Temple and Schur bounds for V₄ as a cubane

Sites 1, 3 are V³⁺ (s = 1); sites 2, 4 are V⁴⁺ (s = 1/2). H = Σ J Sᵢ·Sⱼ over 6 bonds (model values, cm⁻¹):
J = 120 on 2–4
J = 24 on 1–4
J = 20 on 1–2, 1–3, 2–3, 3–4
Bound E(S), the lowest energy of total spin S, and find the ground state's spin.

Bounds are rounded outwards (lower ones down, upper ones up), and the terms of Schur's sum are rounded up. Errors and differences come from the printed numbers.

With S(…) summing spins, H is H₀ = 120 S₂·S₄ + 20 S₁·S(2,4) + 20 S(1,2,4)·S₃ plus V = 4 S₁·S₄. If S(2,4) and S(1,2,4) have spins a and b, H₀ has Kambe's levels ε = 50 a(a+1) + 10 S(S+1) − 130. Also 4 S₁·S₄ ≥ −4×(1/2)×(1 + 1) = −4.

By Weyl, a sector's nth level is at least its nth ε − 4; ρ is this bound for n = 2. Its first Kambe state has ⟨H⟩ = η ≥ E, where each bond of V adds J × projection factors × the dot product of the groups it joins. V's squared elements w to other states follow from 6j symbols, and only nonzero ones are listed. Temple gives E ≥ η − Σw/(ρ − η) if η < ρ. The Schur complement gives E ≥ L if L < ρ and Σ w/(ε − 4 − L) ≤ η − L.

S = 1, 4 multiplets: (a, b) = (0, 1) at ε = −110, (1, 0) at −10, (1, 1) at −10, (1, 2) at −10.
  η = −110 + 0 = −110, and ρ = −14.
  To (1, 1) at −10: w = 4²×1/2 = 8
  Temple: E ≥ −110 − 8/96 ≥ −110.0834.
  Schur: L = −110.0833 works, as 8/96.0833 ≤ 0.08327 ≤ 0.0833.

S = 0, 2 multiplets: (a, b) = (0, 1) at ε = −130, (1, 1) at −30.
  η = −130 + 0 = −130, and ρ = −34.
  To (1, 1) at −30: w = 4²×1/2 = 8
  Temple: E ≥ −130 − 8/96 ≥ −130.0834.
  Schur: L = −130.0833 works, as 8/96.0833 ≤ 0.08327 ≤ 0.0833.

Diagonalization certifies −110.08157 ≤ E(1) ≤ −110.08156. Errors from that upper end, relative to η − E ≈ −110 + 110.08156 = 0.08156, with Schur and Ritz keeping the lowest Kambe states exactly:
  Weyl: ≥ −114 (4804%)
  Temple: ≥ −110.0834 (2.3%)
  1 state: ≥ −110.0833 (2.1%), ≤ −110 (100%)

For other spins Weyl gives E(2) ≥ −74 from (0, 1), E(3) ≥ 86 from (1, 2). So S = 0 is lowest, by between −110.08157 + 130 = 19.91843 and −110.08156 + 130.0833 = 20.00174 cm⁻¹.